# Bounds from the two-particle reduced Hamiltonian: 7 electrons in 5 orbitals of CH₃CH₂···H···SH with H1 1.09 Å from C2 and 2.62 Å from S

The reacting complex CH₃CH₂···H···SH, with H1 1.09 Å from C2 and 2.62 Å from S, in a straight line. Its heavy atoms lie in the xy plane. We keep 7 electrons in 5 localized ROHF/def2-SVP orbitals of the doublet, and freeze the other 28. Filled in the mean field: 1 = s(S), 2 = σ(H1–C2), 3 = pz(S). Half filled: 4 = p(S). Empty: 5 = σ*(H1–C2).

H = Σ h_pq E_pq + ½ Σ (pq|rs) (E_pq E_rs − δ_qr E_ps), where E_pq = a†_p↑ a_q↑ + a†_p↓ a_q↓. It is defined by these rounded integrals, in units of 5 millihartree, with h_pq = h_qp and (pq|rs) = (qp|rs) = (rs|pq). Any others are zero.
h11 = −586, h22 = −449, h33 = −491, h44 = −499, h55 = −275, h12 = −4, h14 = −13, h15 = 7, h24 = −9, h25 = −29, h45 = 10
(11|11) = 111, (11|22) = 36, (11|33) = 93, (11|44) = 93, (11|55) = 37, (22|22) = 138, (22|33) = 35, (22|44) = 39, (22|55) = 126, (33|33) = 95, (33|44) = 84, (33|55) = 36, (44|44) = 95, (44|55) = 40, (55|55) = 127
(13|13) = 18, (14|14) = 18, (24|24) = 1, (25|25) = 30, (34|34) = 5, (45|45) = 1
(11|12) = 1, (11|15) = −3, (11|24) = 4, (11|25) = 5, (11|45) = −6, (22|12) = −1, (22|14) = 7, (22|15) = 1, (22|24) = −8, (22|25) = 2, (22|45) = 5, (33|12) = 1, (33|15) = −2, (33|24) = 3, (33|25) = 5, (33|45) = −5, (44|12) = 1, (44|15) = −2, (44|24) = 4, (44|25) = 6, (44|45) = −5, (55|12) = −1, (55|14) = 7, (55|15) = 1, (55|24) = −6, (55|25) = 1, (55|45) = 5
(12|14) = 1, (12|25) = 1, (13|35) = −1, (14|15) = −2, (14|25) = 2, (14|45) = 1, (15|25) = −1, (24|25) = 2, (24|45) = −1, (25|45) = −2, (34|35) = −1

Proved bounds are rounded outwards, and the gaps between them come from the printed numbers. Means, estimates and other approximate numbers below are rounded one at a time, so a list of them can miss its exact total in the last digit, and one that shows as zero may just be small. The bounds and gains that are used to compare choices come from unrounded coefficients, so a proof with rounded ones can differ from them. Choices that are combined are tuned again together, so their gains do not simply add.

The aim is to bound the lowest energy E of 7 electrons from below, with a proof that diagonalizes only a two-particle matrix.

## A trial state

H is small enough to diagonalize numerically, so we use the ground state and its energy to choose a short trial state, allowing up to nine configurations and 36 determinants in all. For an upper bound, mix these configurations, where |22↑20⟩ means a†_1↑ a†_1↓ a†_2↑ a†_2↓ a†_3↑ a†_4↑ a†_4↓ acting on the vacuum, and so on:
φ1 = |22↑20⟩
φ2 = |20↑22⟩
The determinant |22↑20⟩ has the energy −2·586 − 2·449 − 491 − 2·499 + 111 + 138 + 95 + 4·36 + 2·93 + 4·93 + 2·35 + 4·39 + 2·84 − 18 − 2·18 − 2·1 − 5 = −2180. By the Slater–Condon rules, the lower triangle of ⟨φi|H + 2180|φj⟩ is
φ1: 0
φ2: 30, 347
Take ψ = 10 φ1 − φ2. Then ⟨ψ|H + 2180|ψ⟩ = −253 and ⟨ψ|ψ⟩ = 101, so E ≤ −2180 − 253/101 ≤ −2182.50.

## Putting every pair in the lowest pair state

Each of N particles belongs to N − 1 pairs, so H is the sum over all pairs of M/(N − 1), where M = h(1) + h(2) + (N − 1) v(1, 2) is Coleman's reduced Hamiltonian for two particles, and v is the repulsion. If M's lowest eigenvalue is m, then M − m is a sum of projectors on pair states, each of which contributes the square of an operator that removes a pair. There are N(N − 1)/2 pairs, so E ≥ N m/2.

Write s12 for the singlet pair state of orbitals 1 and 2, t12 for their triplets, and so on. The diagonal of M is 2 h_pp + (N − 1)(pp|pp) for s_pp, and h_pp + h_qq + (N − 1)((pp|qq) ± (pq|pq)) for s_pq and t_pq. All eigenvalues below include the off-diagonal elements too, and were bounded in exact arithmetic.

With N = 7 electrons, the diagonal is
s11 −506, s12 −819, s13 −411, s14 −419, s15 −639, s22 −70, s23 −730, s24 −708, s25 212, s33 −412, s34 −456, s35 −550, s44 −428, s45 −528, s55 212
t12 −819, t13 −627, t14 −635, t15 −639, t23 −730, t24 −720, t25 −148, t34 −516, t35 −550, t45 −540
Its lowest singlet and triplet eigenvalues are at least −827.74 and −827.55, so E ≥ −3.5·827.74 = −2897.09.

The same can be done with the 3 holes. The completely filled state has the energy −1704. Holes repel each other as electrons do, and their one-particle matrix is minus the Fock matrix of that state, h′_pq = −h_pq − Σ_r (2 (pq|rr) − (pr|rq)):
h′11 = −7, h′22 = −130, h′33 = −77, h′44 = −83, h′55 = −299, h′12 = 1, h′14 = −15, h′15 = 2, h′24 = 10, h′25 = −7, h′45 = 1

With N = 3 holes, the diagonal is
s11 208, s12 −65, s13 138, s14 132, s15 −232, s22 16, s23 −137, s24 −133, s25 −117, s33 36, s34 18, s35 −304, s44 24, s45 −300, s55 −344
t12 −65, t13 66, t14 60, t15 −232, t23 −137, t24 −137, t25 −237, t34 −2, t35 −304, t45 −304
Its lowest singlet and triplet eigenvalues are at least −357.91 and −304.51, so E ≥ −1704 − 1.5·357.91 = −2240.865.

Holes do better, so go on with holes. The bound is still about 58.4 below the upper bound.

## Limits on how the pairs can be distributed

From now on let s12 and t12 also stand for the mean numbers of hole pairs in those states, and n1 for the mean number of holes in orbital 1. Counting pairs gives 2 n1 = 2 s11 + Σ_q (s1q + t1q), over q ≠ 1. The bound lets all 3 pairs sit in one state, which fermions can't do. None of these quantities can be negative:
- 1.5 − Σ s, summed over all singlet states, which is half the excess of the total spin squared over its least value.
- 1 − n_p + s_pp, 2 − n_p − n_q + 2 s_pq and 6 − 3 n_p − 3 n_q + 2 t_pq, from squaring the operators that add a pair of holes (the D condition).
- n_p − 2 s_pp, n_p + s_pq − t_pq and 3 n_p − 3 s_pq − t_pq, from squaring the operators that flip a spin in p, or move a particle from p to q without or with a spin matrix (the G condition).
Subtracting any positive multiples of them from H only lowers it, and changes only the diagonal of M and a constant. Subtracting x s_pq or x t_pq lowers that element by 2x, and subtracting x n_p lowers each element by x for each of its particles in p.

Optimizing all 71 quantities together shows that they could raise the bound to about −2194.44 (computed, not proved), and we look for a short proof that comes close to that. We add a few quantities at a time, and stop when the rest would close little of the gap to the upper bound.

## Round 1

The bound so far would be reached by about these numbers of pairs, after sharing out any under 0.1 among the rest:
s45 = 0.19, s55 = 2.81
They imply n ≈ (0.00, 0.00, 0.00, 0.10, 2.91), against (0.00, 0.02, 1.00, 0.00, 1.98) in ψ. That puts more than two holes in orbital 5. By itself a quantity can help only if it is negative for these numbers, and it can be used most heavily if it is nearly zero in ψ. Each table has a selection of the quantities not yet subtracted. Of those that are clearly negative, it has up to seven that are most negative compared with their effect on M, and any with Σ s. Of those that are clearly positive, it has the one that is smallest in ψ. The last column is what each quantity would add alone, with the best multiples (computed, not proved).

| quantity | for these numbers | in ψ | gain |
| --- | --- | --- | --- |
| 1.5 − Σ s | −1.50 | 0.00 | 40.1 |
| 1 − n3 + s33 | 1.00 | 0.00 | 0.0 |
| n5 − 2 s55 | −2.72 | 0.00 | 37.7 |
| 2 − n1 − n5 + 2 s15 | −0.91 | 0.02 | 20.1 |
| 6 − 3 n1 − 3 n5 + 2 t15 | −2.72 | 0.06 | 36.1 |
| 2 − n2 − n5 + 2 s25 | −0.91 | 0.00 | 37.4 |
| 6 − 3 n2 − 3 n5 + 2 t25 | −2.72 | 0.00 | 37.8 |
| 6 − 3 n4 − 3 n5 + 2 t45 | −3.00 | 0.06 | 38.2 |

Optimizing these together, and leaving out those that add little, leads us to subtract
8.7(1.5 − Σ s) + 42.7(2 − n2 − n5 + 2 s25)

This leaves the constant 98.45 to pay, and the diagonal of M becomes
s11 225.4, s12 −4.9, s13 155.4, s14 149.4, s15 −171.9, s22 118.8, s23 −76.9, s24 −72.9, s25 −185, s33 53.4, s34 35.4, s35 −243.9, s44 41.4, s45 −239.9, s55 −241.2
t12 −22.3, t13 66, t14 60, t15 −189.3, t23 −94.3, t24 −94.3, t25 −151.6, t34 −2, t35 −261.3, t45 −261.3
Its lowest singlet and triplet eigenvalues are at least −261.77 and −261.78, so E ≥ −1704 − 1.5·261.78 − 98.45 = −2195.12.

## Where the slack is

As we saw, all the quantities together give about −2194.44. They only change the diagonal of M. The full D, Q and G conditions, whose squares also mix different orbitals, would give about −2182.69 with the same limit on the spin (both computed, not proved).

The lower bound is at most 12.62 below the upper bound. Evaluating each nonnegative part in ψ shows where that slack lies.

| part | slack |
| --- | --- |
| 8.7(1.5 − Σ s) | 0.00 |
| 42.7(2 − n2 − n5 + 2 s25) | 0.00 |
| the pairs above the lowest eigenvalue of M | 12.62 |

## Result

So −2195.12 ≤ E ≤ −2182.50 is proved for this Hamiltonian. The window is 12.62 wide (about 63 millihartree). Diagonalizing in floating point gives E ≈ −2182.68, which isn't part of the proof.

# The same method for 7 electrons in 5 orbitals of CH₃CH₂···H···SH with H1 1.13 Å from C2 and 2.03 Å from S

The reacting complex CH₃CH₂···H···SH, with H1 1.13 Å from C2 and 2.03 Å from S, in a straight line. Its heavy atoms lie in the xy plane. We keep 7 electrons in 5 localized ROHF/def2-SVP orbitals of the doublet, and freeze the other 28. Filled in the mean field: 1 = s(S), 2 = σ(H1–C2), 3 = pz(S). Half filled: 4 = p(S). Empty: 5 = σ*(H1–C2).

H = Σ h_pq E_pq + ½ Σ (pq|rs) (E_pq E_rs − δ_qr E_ps), where E_pq = a†_p↑ a_q↑ + a†_p↓ a_q↓. It is defined by these rounded integrals, in units of 5 millihartree, with h_pq = h_qp and (pq|rs) = (qp|rs) = (rs|pq). Any others are zero.
h11 = −603, h22 = −492, h33 = −506, h44 = −511, h55 = −319, h12 = −13, h14 = −18, h15 = 14, h24 = −25, h25 = −40, h45 = 19
(11|11) = 111, (11|22) = 46, (11|33) = 93, (11|44) = 91, (11|55) = 47, (22|22) = 132, (22|33) = 44, (22|44) = 53, (22|55) = 124, (33|33) = 94, (33|44) = 83, (33|55) = 45, (44|44) = 92, (44|55) = 53, (55|55) = 126
(12|12) = 1, (13|13) = 18, (14|14) = 18, (15|15) = 1, (24|24) = 6, (25|25) = 30, (34|34) = 5, (45|45) = 4
(11|12) = 2, (11|15) = −6, (11|24) = 9, (11|25) = 7, (11|45) = −10, (22|12) = −1, (22|14) = 10, (22|15) = 3, (22|24) = −14, (22|25) = 6, (22|45) = 9, (33|12) = 1, (33|15) = −4, (33|24) = 8, (33|25) = 6, (33|45) = −8, (44|12) = 2, (44|15) = −3, (44|24) = 8, (44|25) = 6, (44|45) = −8, (55|12) = −1, (55|14) = 10, (55|15) = 3, (55|24) = −12, (55|25) = 5, (55|45) = 10
(12|14) = 3, (12|15) = −1, (12|24) = 1, (12|25) = 2, (13|35) = −2, (14|15) = −3, (14|25) = 3, (14|45) = 1, (15|24) = −1, (15|25) = −1, (15|45) = 1, (23|34) = 1, (24|25) = 5, (24|45) = −4, (25|45) = −5, (34|35) = −1

The aim is to bound the lowest energy E of 7 electrons from below, with a proof that diagonalizes only a two-particle matrix.

## A trial state

H is small enough to diagonalize numerically, so we use the ground state and its energy to choose a short trial state, allowing up to nine configurations and 36 determinants in all. For an upper bound, mix these configurations, where |222↑0⟩ means a†_1↑ a†_1↓ a†_2↑ a†_2↓ a†_3↑ a†_3↓ a†_4↑ acting on the vacuum, and so on:
φ1 = |222↑0⟩
φ2 = |202↑2⟩
φ3 = |2↑2↑↓⟩ − 2|2↑2↓↑⟩ + |2↓2↑↑⟩
φ4 = |2022↑⟩
The determinant |222↑0⟩ has the energy −2·603 − 2·492 − 2·506 − 511 + 111 + 132 + 94 + 4·46 + 4·93 + 2·91 + 4·44 + 2·53 + 2·83 − 2·1 − 2·18 − 18 − 6 − 5 = −2257. By the Slater–Condon rules, the lower triangle of ⟨φi|H + 2257|φj⟩ is
φ1: 0
φ2: 30, 350
φ3: 12, −12, 900
φ4: −5, 11, −18, 266
Take ψ = 50 φ1 − 4 φ2 − φ3 + φ4. Then ⟨ψ|H + 2257|ψ⟩ = −7082 and ⟨ψ|ψ⟩ = 2523, so E ≤ −2257 − 7082/2523 ≤ −2259.80.

## Putting every pair in the lowest pair state

All eigenvalues below include the off-diagonal elements too, and were bounded in exact arithmetic.

With N = 7 electrons, the diagonal is
s11 −540, s12 −813, s13 −443, s14 −460, s15 −634, s22 −192, s23 −734, s24 −649, s25 113, s33 −448, s34 −489, s35 −555, s44 −470, s45 −488, s55 118
t12 −825, t13 −659, t14 −676, t15 −646, t23 −734, t24 −721, t25 −247, t34 −549, t35 −555, t45 −536
Its lowest singlet and triplet eigenvalues are at least −833.58 and −837.84, so E ≥ −3.5·837.84 = −2932.44.

The same can be done with the 3 holes. The completely filled state has the energy −1757. Holes repel each other as electrons do, and their one-particle matrix is minus the Fock matrix of that state, h′_pq = −h_pq − Σ_r (2 (pq|rr) − (pr|rq)):
h′11 = −24, h′22 = −137, h′33 = −95, h′44 = −108, h′55 = −310, h′12 = 7, h′14 = −20, h′15 = −2, h′24 = 20, h′25 = −14, h′45 = −2

With N = 3 holes, the diagonal is
s11 174, s12 −67, s13 103, s14 86, s15 −238, s22 −10, s23 −144, s24 −127, s25 −139, s33 −2, s34 −27, s35 −315, s44 −32, s45 −304, s55 −368
t12 −71, t13 31, t14 14, t15 −242, t23 −144, t24 −151, t25 −259, t34 −47, t35 −315, t45 −320
Its lowest singlet and triplet eigenvalues are at least −385.64 and −321.44, so E ≥ −1757 − 1.5·385.64 = −2335.46.

Holes do better, so go on with holes. The bound is still about 75.7 below the upper bound.

## Limits on how the pairs can be distributed

From now on let s12 and t12 also stand for the mean numbers of hole pairs in those states, and n1 for the mean number of holes in orbital 1. Counting pairs gives 2 n1 = 2 s11 + Σ_q (s1q + t1q), over q ≠ 1. None of these quantities can be negative:
- 1.5 − Σ s, summed over all singlet states, which is half the excess of the total spin squared over its least value.
- 1 − n_p + s_pp, 2 − n_p − n_q + 2 s_pq and 6 − 3 n_p − 3 n_q + 2 t_pq, from squaring the operators that add a pair of holes (the D condition).
- n_p − 2 s_pp, n_p + s_pq − t_pq and 3 n_p − 3 s_pq − t_pq, from squaring the operators that flip a spin in p, or move a particle from p to q without or with a spin matrix (the G condition).
Subtracting x s_pq or x t_pq lowers that element by 2x, and subtracting x n_p lowers each element by x for each of its particles in p.

Optimizing all 71 quantities together shows that they could raise the bound to about −2280.95 (computed, not proved), and we look for a short proof that comes close to that.

## Round 1

The bound so far would be reached by about these numbers of pairs, after sharing out any under 0.1 among the rest:
s45 = 0.24, s55 = 2.76
They imply n ≈ (0.00, 0.00, 0.00, 0.12, 2.88), against (0.00, 0.02, 0.00, 1.00, 1.98) in ψ. That puts more than two holes in orbital 5. The last column is what each quantity would add alone, with the best multiples (computed, not proved).

| quantity | for these numbers | in ψ | gain |
| --- | --- | --- | --- |
| 1.5 − Σ s | −1.50 | 0.00 | 48.2 |
| 1 − n4 + s44 | 0.88 | 0.00 | 0.0 |
| n5 − 2 s55 | −2.64 | 0.00 | 47.8 |
| 2 − n1 − n5 + 2 s15 | −0.88 | 0.02 | 24.0 |
| 6 − 3 n1 − 3 n5 + 2 t15 | −2.64 | 0.05 | 44.4 |
| 2 − n2 − n5 + 2 s25 | −0.88 | 0.00 | 38.0 |
| 6 − 3 n2 − 3 n5 + 2 t25 | −2.64 | 0.00 | 46.2 |
| 6 − 3 n4 − 3 n5 + 2 t45 | −3.00 | 0.02 | 46.1 |

Optimizing these together, and leaving out those that add little, leads us to subtract
12.7(1.5 − Σ s) + 47.1(2 − n2 − n5 + 2 s25)

This leaves the constant 113.25 to pay, and the diagonal of M becomes
s11 199.4, s12 5.5, s13 128.4, s14 111.4, s15 −165.5, s22 109.6, s23 −71.5, s24 −54.5, s25 −207.8, s33 23.4, s34 −1.6, s35 −242.5, s44 −6.6, s45 −231.5, s55 −248.4
t12 −23.9, t13 31, t14 14, t15 −194.9, t23 −96.9, t24 −103.9, t25 −164.8, t34 −47, t35 −267.9, t45 −272.9
Its lowest singlet and triplet eigenvalues are at least −274.12 and −274.09, so E ≥ −1757 − 1.5·274.12 − 113.25 = −2281.43.

## Where the slack is

As we saw, all the quantities together give about −2280.95. They only change the diagonal of M. The full D, Q and G conditions, whose squares also mix different orbitals, would give about −2260.33 with the same limit on the spin (both computed, not proved).

The lower bound is at most 21.63 below the upper bound.

| part | slack |
| --- | --- |
| 12.7(1.5 − Σ s) | 0.00 |
| 47.1(2 − n2 − n5 + 2 s25) | 0.00 |
| the pairs above the lowest eigenvalue of M | 21.62 |
| rounding of the total and of the rows above | 0.01 |

## Result

So −2281.43 ≤ E ≤ −2259.80 is proved for this Hamiltonian. The window is 21.63 wide (about 108 millihartree). Diagonalizing in floating point gives E ≈ −2260.19, which isn't part of the proof.

# The same method for 7 electrons in 5 orbitals of CH₃CH₂···H···SH with H1 1.32 Å from C2 and 1.56 Å from S

The reacting complex CH₃CH₂···H···SH, with H1 1.32 Å from C2 and 1.56 Å from S, in a straight line. Its heavy atoms lie in the xy plane. We keep 7 electrons in 5 localized ROHF/def2-SVP orbitals of the doublet, and freeze the other 28. Filled in the mean field: 1 = s(S), 2 = σ(C2–H1–S), 3 = pz(S). Half filled: 4 = sp(C2) − p(S). Empty: 5 = σ*(C2–H1–S).

H = Σ h_pq E_pq + ½ Σ (pq|rs) (E_pq E_rs − δ_qr E_ps), where E_pq = a†_p↑ a_q↑ + a†_p↓ a_q↓. It is defined by these rounded integrals, in units of 5 millihartree, with h_pq = h_qp and (pq|rs) = (qp|rs) = (rs|pq). Any others are zero.
h11 = −604, h22 = −547, h33 = −519, h44 = −468, h55 = −374, h12 = −38, h14 = 14, h15 = −26, h24 = 59, h25 = 33, h45 = 56
(11|11) = 111, (11|22) = 62, (11|33) = 91, (11|44) = 72, (11|55) = 60, (22|22) = 108, (22|33) = 61, (22|44) = 80, (22|55) = 107, (33|33) = 94, (33|44) = 67, (33|55) = 59, (44|44) = 76, (44|55) = 80, (55|55) = 113
(12|12) = 4, (13|13) = 17, (14|14) = 12, (15|15) = 4, (23|23) = 2, (24|24) = 22, (25|25) = 24, (34|34) = 3, (35|35) = 2, (45|45) = 17
(11|12) = 2, (11|14) = 6, (11|15) = 6, (11|24) = −20, (11|25) = 1, (11|45) = −18, (22|12) = 5, (22|14) = −12, (22|15) = 3, (22|24) = 8, (22|25) = −20, (22|45) = 4, (33|12) = 4, (33|14) = 1, (33|15) = 6, (33|24) = −18, (33|25) = −1, (33|45) = −16, (44|12) = 2, (44|14) = −4, (44|15) = 2, (55|12) = 3, (55|14) = −11, (55|15) = 1, (55|24) = 13, (55|25) = −18, (55|45) = 9
(12|14) = −6, (12|15) = 3, (12|24) = −4, (12|25) = −3, (12|45) = −2, (13|23) = 2, (13|34) = −1, (13|35) = 3, (14|15) = −5, (14|24) = −3, (14|25) = 2, (14|45) = −4, (15|24) = −4, (15|25) = −1, (15|45) = −3, (23|34) = −2, (23|35) = 1, (24|25) = 2, (24|45) = 16, (25|45) = 6, (34|35) = −2

The aim is to bound the lowest energy E of 7 electrons from below, with a proof that diagonalizes only a two-particle matrix.

## A trial state

H is small enough to diagonalize numerically, so we use the ground state and its energy to choose a short trial state, allowing up to nine configurations and 36 determinants in all. For an upper bound, mix these configurations, where |222↑0⟩ means a†_1↑ a†_1↓ a†_2↑ a†_2↓ a†_3↑ a†_3↓ a†_4↑ acting on the vacuum, and so on:
φ1 = |222↑0⟩
φ2 = |2↑2↑↓⟩ − 2|2↑2↓↑⟩ + |2↓2↑↑⟩
φ3 = |202↑2⟩
φ4 = |↑22↓↑⟩ − |↓22↑↑⟩
φ5 = |↑↑22↓⟩ − |↓↑22↑⟩
The determinant |222↑0⟩ has the energy −2·604 − 2·547 − 2·519 − 468 + 111 + 108 + 94 + 4·62 + 4·91 + 2·72 + 4·61 + 2·80 + 2·67 − 2·4 − 2·17 − 12 − 2·2 − 22 − 3 = −2284. By the Slater–Condon rules, the lower triangle of ⟨φi|H + 2284|φj⟩ is
φ1: 0
φ2: −48, 1089
φ3: 24, 48, 340
φ4: −8, −42, −3, 443
φ5: −10, 18, 0, −44, 500
Take ψ = 50 φ1 + 2 φ2 − 4 φ3 + φ4 + φ5. Then ⟨ψ|H + 2284|ψ⟩ = −11189 and ⟨ψ|ψ⟩ = 2544, so E ≤ −2284 − 11189/2544 ≤ −2288.39.

## Putting every pair in the lowest pair state

All eigenvalues below include the off-diagonal elements too, and were bounded in exact arithmetic.

With N = 7 electrons, the diagonal is
s11 −542, s12 −755, s13 −475, s14 −568, s15 −594, s22 −446, s23 −688, s24 −403, s25 −135, s33 −474, s34 −567, s35 −527, s44 −480, s45 −260, s55 −70
t12 −803, t13 −679, t14 −712, t15 −642, t23 −712, t24 −667, t25 −423, t34 −603, t35 −551, t45 −464
Its lowest singlet and triplet eigenvalues are at least −822.82 and −821.9, so E ≥ −3.5·822.82 = −2879.87.

The same can be done with the 3 holes. The completely filled state has the energy −1780. Holes repel each other as electrons do, and their one-particle matrix is minus the Fock matrix of that state, h′_pq = −h_pq − Σ_r (2 (pq|rr) − (pr|rq)):
h′11 = −40, h′22 = −129, h′33 = −107, h′44 = −152, h′55 = −304, h′12 = 11, h′14 = 20, h′15 = −7, h′24 = −19, h′25 = 25, h′45 = −10

With N = 3 holes, the diagonal is
s11 142, s12 −37, s13 69, s14 −24, s15 −216, s22 −42, s23 −110, s24 −77, s25 −171, s33 −26, s34 −119, s35 −289, s44 −152, s45 −262, s55 −382
t12 −53, t13 1, t14 −72, t15 −232, t23 −118, t24 −165, t25 −267, t34 −131, t35 −297, t45 −330
Its lowest singlet and triplet eigenvalues are at least −396.36 and −331.41, so E ≥ −1780 − 1.5·396.36 = −2374.54.

Holes do better, so go on with holes. The bound is still about 86.2 below the upper bound.

## Limits on how the pairs can be distributed

From now on let s12 and t12 also stand for the mean numbers of hole pairs in those states, and n1 for the mean number of holes in orbital 1. Counting pairs gives 2 n1 = 2 s11 + Σ_q (s1q + t1q), over q ≠ 1. None of these quantities can be negative:
- 1.5 − Σ s, summed over all singlet states, which is half the excess of the total spin squared over its least value.
- 1 − n_p + s_pp, 2 − n_p − n_q + 2 s_pq and 6 − 3 n_p − 3 n_q + 2 t_pq, from squaring the operators that add a pair of holes (the D condition).
- n_p − 2 s_pp, n_p + s_pq − t_pq and 3 n_p − 3 s_pq − t_pq, from squaring the operators that flip a spin in p, or move a particle from p to q without or with a spin matrix (the G condition).
Subtracting x s_pq or x t_pq lowers that element by 2x, and subtracting x n_p lowers each element by x for each of its particles in p.

Optimizing all 71 quantities together shows that they could raise the bound to about −2303.36 (computed, not proved), and we look for a short proof that comes close to that.

## Round 1

The bound so far would be reached by about these numbers of pairs, after sharing out any under 0.1 among the rest:
s55 = 3
They imply n ≈ (0.00, 0.00, 0.00, 0.00, 3.00), against (0.00, 0.02, 0.00, 1.00, 1.98) in ψ. That puts more than two holes in orbital 5. The last column is what each quantity would add alone, with the best multiples (computed, not proved).

| quantity | for these numbers | in ψ | gain |
| --- | --- | --- | --- |
| 1.5 − Σ s | −1.50 | 0.00 | 48.7 |
| 1 − n4 + s44 | 1.00 | 0.00 | 0.0 |
| n5 − 2 s55 | −3.00 | 0.01 | 63.0 |
| 2 − n1 − n5 + 2 s15 | −1.00 | 0.02 | 32.9 |
| 6 − 3 n1 − 3 n5 + 2 t15 | −3.00 | 0.07 | 56.7 |
| 2 − n2 − n5 + 2 s25 | −1.00 | 0.00 | 24.4 |
| 6 − 3 n2 − 3 n5 + 2 t25 | −3.00 | 0.02 | 59.5 |
| 2 − n3 − n5 + 2 s35 | −1.00 | 0.02 | 21.1 |

Optimizing these together, and leaving out those that add little, leads us to subtract
23.1(n5 − 2 s55)

This leaves the constant 0 to pay, and the diagonal of M becomes
s11 142, s12 −37, s13 69, s14 −24, s15 −239.1, s22 −42, s23 −110, s24 −77, s25 −194.1, s33 −26, s34 −119, s35 −312.1, s44 −152, s45 −285.1, s55 −335.8
t12 −53, t13 1, t14 −72, t15 −255.1, t23 −118, t24 −165, t25 −290.1, t34 −131, t35 −320.1, t45 −353.1
Its lowest singlet and triplet eigenvalues are at least −354.28 and −354.45, so E ≥ −1780 − 1.5·354.45 = −2311.675.

## Round 2

The bound so far would be reached by about these numbers of pairs, after sharing out any under 0.1 among the rest:
s55 = 1.03, t45 = 1.97
They imply n ≈ (0.00, 0.00, 0.00, 0.99, 2.02).

| quantity | for these numbers | in ψ | gain |
| --- | --- | --- | --- |
| 1.5 − Σ s | 0.47 | 0.00 | 0.0 |
| 6 − 3 n1 − 3 n5 + 2 t15 | −0.05 | 0.07 | 0.0 |
| 6 − 3 n2 − 3 n5 + 2 t25 | −0.05 | 0.02 | 0.0 |
| 6 − 3 n3 − 3 n5 + 2 t35 | −0.05 | 0.07 | 0.0 |
| 2 − n4 − n5 + 2 s45 | −1.00 | 0.02 | 6.3 |
| n4 + s45 − t45 | −0.99 | 0.02 | 5.5 |

Optimizing these together with the ones subtracted earlier, and leaving out those that add little, leads us to subtract, in all,
32.1(1.5 − Σ s) + 2.3(n5 − 2 s55) + 26.1(2 − n4 − n5 + 2 s45)

This leaves the constant 100.35 to pay, and the diagonal of M becomes
s11 206.2, s12 27.2, s13 133.2, s14 66.3, s15 −128, s22 22.2, s23 −45.8, s24 13.3, s25 −83, s33 38.2, s34 −28.7, s35 −201, s44 −35.6, s45 −252.3, s55 −261
t12 −53, t13 1, t14 −45.9, t15 −208.2, t23 −118, t24 −138.9, t25 −243.2, t34 −104.9, t35 −273.2, t45 −280.1
Its lowest singlet and triplet eigenvalues are at least −282.11 and −282.09, so E ≥ −1780 − 1.5·282.11 − 100.35 = −2303.515.

## Where the slack is

As we saw, all the quantities together give about −2303.36. They only change the diagonal of M. The full D, Q and G conditions, whose squares also mix different orbitals, would give about −2289.13 with the same limit on the spin (both computed, not proved).

The lower bound is at most 15.13 below the upper bound.

| part | slack |
| --- | --- |
| 32.1(1.5 − Σ s) | 0.00 |
| 2.3(n5 − 2 s55) | 0.03 |
| 26.1(2 − n4 − n5 + 2 s45) | 0.56 |
| the pairs above the lowest eigenvalue of M | 14.53 |
| rounding of the total and of the rows above | 0.01 |

## Result

So, rounding outwards, −2303.52 ≤ E ≤ −2288.39 is proved for this Hamiltonian. The window is 15.13 wide (about 76 millihartree). Diagonalizing in floating point gives E ≈ −2288.79, which isn't part of the proof.